The 4fπ level of an electron and the charges 5 and −2 at R = 6 bohr

An electron in ℝ³ has H = −½Δ − 5/r_A + 2/r_B in atomic units, with A and B fixed 6 apart. In ξ = (r_A+r_B)/6 and η = (r_B−r_A)/6, 4fπ has axial angular momentum m = 1, no node in ξ and 2 nodes in η. We enclose the 4fπ eigenvalue E.

Bounds are rounded outwards (lower ones down, upper ones up). Gaps and percentages come from the printed numbers, unless stated otherwise.

At R = 0 the level is the 4f state of charge 3, at −9/32. At large R, 4fπ becomes A's n = 4 parabolic state with n₁ = 0, n₂ = 2, at −25/32.

With E = −(1/18)p², 2r_Ar_B(H−E) splits into
X = −∂(ξ²−1)∂ + 1/(ξ²−1) + p²(ξ²−1) − 18ξ on ξ > 1 and Y = −∂(1−η²)∂ + 1/(1−η²) + p²(1−η²) − 42η on |η| < 1.
Let α be X's lowest eigenvalue, and β Y's third. Both grow with p, and they cancel at the p of 4fπ. So any p and λ with α ≥ λ ≥ −β prove E ≥ −(1/18)p², and the reverse inequalities prove the reverse.

For a lower bound take p = 2.64 and λ = −13, and put ν = 18/2p = 75/22 and x = 5.28(ξ−1). Expand in Laguerre functions, f = √x e^(−x/2) Σ cₖLₖ⁽¹⁾(x), whose squared norms go as the binomials C(k+1,1). X is the diagonal 10.56(k+1) − ν(ν−1) − 18, plus D†D with D = x d/dx + x/2 − 53/22, minus 2.64/(x+10.56). D†D is a sum of squares that link neighbouring k. The last term is −1/4 plus more squares, since f²x/(x+10.56) is the minimum of (f−d)² + xd²/10.56 over a second series d with coefficients dₖ. Dropping the squares that reach k ≥ 2 can only lower X + 13. It leaves a diagonal tail ≥ 18.2 and this form, exact in the proof and rounded here:
−2.903c₀² + 15.31c₁² + (1.909c₀ + 2c₁)² + 0.25(c₀ − d₀)² + 0.5(c₁ − d₁)² + 0.04735(d₀ − d₁)².
Gaussian elimination, here and below on the exact form, gives the pivots 0.297 (d₀), 0.782 (c₀), 0.538 (d₁), 0.989 (c₁). Each negative one counts an eigenvalue under λ, and with no negative pivot, α ≥ −13.

On series Σ (2l+1)uₗPₗ⁽¹⁾(η) of associated Legendre functions, Y − 13 has the form Σ C(l+1,2)[(2l+1)(l²+l−55)uₗ² + 42(l+2)(uₗ−uₗ₊₁)² + 6.9696(l+2)(l+3)(uₗ−uₗ₊₂)²/(2l+3)]. Dropping the squares that reach l ≥ 11 leaves a tail ≥ 77 and this symmetric 10×10 band matrix:
l | diagonal | to l+1 | to l+2 | pivot
1 | −16.27 | −126 | −16.73 | −16.3
2 | −45.26 | −504 | −59.74 | 930
3 | 114.1 | −1260 | −139.4 | −19.4
4 | 955.9 | −2520 | −266.1 | 85831
5 | 3395 | −4410 | −450.3 | 3873
6 | 8886 | −7056 | −702.5 | 3910
7 | 19543 | −10584 | −1033 | 4851
8 | 38263 | −15120 | −1453 | 8729
9 | 66868 | −20790 | – | 30906
10 | 85768 | – | – | 67306
With 2 negative pivots, β ≥ 13 and E ≥ −(1/18)(2.64)² ≥ −0.3872.

For an upper bound keep every square, but set the coefficients with k ≥ 2 or l ≥ 11 to zero, which can only raise α and β. At p = 2.62, λ = −13.05 and ν = 450/131, X + 13.05 gives
−3.085c₀² + 14.79c₁² + (1.935c₀ + 2c₁)² + 2(0.9351c₁)² + 0.25(c₀ − d₀)² + 0.5(c₁ − d₁)² + 0.04771(d₀ − d₁)² + 0.1431d₁²,
which is about −0.17 at (d₀, c₀, d₁, c₁) = (4, 5, 0, −1), so α < −13.05. Y − 13.05 gives Σ C(l+1,2)[(2l+1)(l²+l−55.05)uₗ² + 42(l+2)(uₗ−uₗ₊₁)² + 6.8644(l+2)(l+3)(uₗ−uₗ₊₂)²/(2l+3)]:
l | diagonal | to l+1 | to l+2 | pivot
1 | −16.68 | −126 | −16.47 | −16.7
2 | −46.91 | −504 | −58.84 | 905
3 | 109.7 | −1260 | −137.3 | −33.2
4 | 946.4 | −2520 | −262.1 | 50669
5 | 3378 | −4410 | −443.5 | 3791
6 | 8857 | −7056 | −691.9 | 3760
7 | 19500 | −10584 | −1018 | 4207
8 | 38200 | −15120 | −1431 | 3974
9 | 68751 | −20790 | – | −13181
10 | 115969 | – | – | 171899
With 3 negative pivots, β < 13.05 and E < −0.3813.

Keeping N Laguerre and L Legendre terms, and tuning p, gives these bounds on E. The spreads are the distances between the two bounds on α, and on β, at the true p.
N | L | α spread | β spread | lower | upper | gap/(−E) | time
0 | 0 | – | – | −8.03 | none | – | 6 ms
2 | 4 | 0.06 | 35 | −1.35 | −0.15 | 314% | 10 ms
2 | 6 | 0.06 | 7 | −0.514 | −0.325 | 49% | 9 ms
2 | 8 | 0.06 | 0.8 | −0.403 | −0.379 | 6.3% | 8 ms
2 | 10 | 0.06 | 0.008 | −0.3841 | −0.3823 | 0.47% | 8 ms
3 | 12 | 3×10⁻⁶ | 2×10⁻⁵ | −0.38274848 | −0.38274787 | 0.00016% | 9 ms
4 | 14 | 2×10⁻⁸ | 2×10⁻⁸ | −0.3827479315 | −0.3827479303 | 3.1×10⁻⁷% | 9 ms
The first row, with no squares, solves 4p + 9/p − 81/p² = 48.25. With long cuts but one whole group of squares omitted, the bound is −2.06 without 42(1−η) (438% too low), −0.624 without p²(1−η²) (63% too low), −0.445 without D†D (16% too low) and −0.3840 without the differences of the dₖ (0.33% too low).

Uncertified, the eigenfunctions of X and Y for 4fπ have ⟨ξ⟩ = 1.546, ⟨ξ²⟩ = 2.524, ⟨η⟩ = 0.356 and ⟨η²⟩ = 0.288. So ⟨1/r_A⟩ = (1/3)(1.546 + 0.356)/(2.524 − 0.288) = 0.284, ⟨1/r_B⟩ = (1/3)(1.546 − 0.356)/(2.524 − 0.288) = 0.177. Their unrounded values give ⟨−½Δ⟩ = 0.680 and, by the virial theorem, dE/dR = −0.050.

Going through the united atom's n = 4 shell, cuts that reach a gap of 0.01% before rounding give:
level | ξ, η nodes | p | N | L | E
4sσ | 3, 0 | 3.2 | 8 | 9 | [−0.57613, −0.57610]
4pσ | 2, 1 | 3.1 | 4 | 11 | [−0.52993, −0.52991]
4pπ | 2, 0 | 3.2 | 6 | 9 | [−0.55556, −0.55554]
4dσ | 1, 2 | 2.8 | 3 | 12 | [−0.44845, −0.44841]
4dπ | 1, 1 | 3.0 | 4 | 10 | [−0.49575, −0.49572]
4dδ | 1, 0 | 3.1 | 4 | 9 | [−0.52908, −0.52906]
4fσ | 0, 3 | 2.2 | 4 | 12 | [−0.27417, −0.27415]
4fπ | 0, 2 | 2.6 | 3 | 11 | [−0.38276, −0.38274]
4fδ | 0, 1 | 2.8 | 2 | 10 | [−0.45028, −0.45025]
4fφ | 0, 0 | 3.0 | 3 | 8 | [−0.49465, −0.49462]
This proves 4sσ < 4pπ < 4pσ < 4dδ < 4dπ < 4fφ < 4fδ < 4dσ < 4fπ < 4fσ.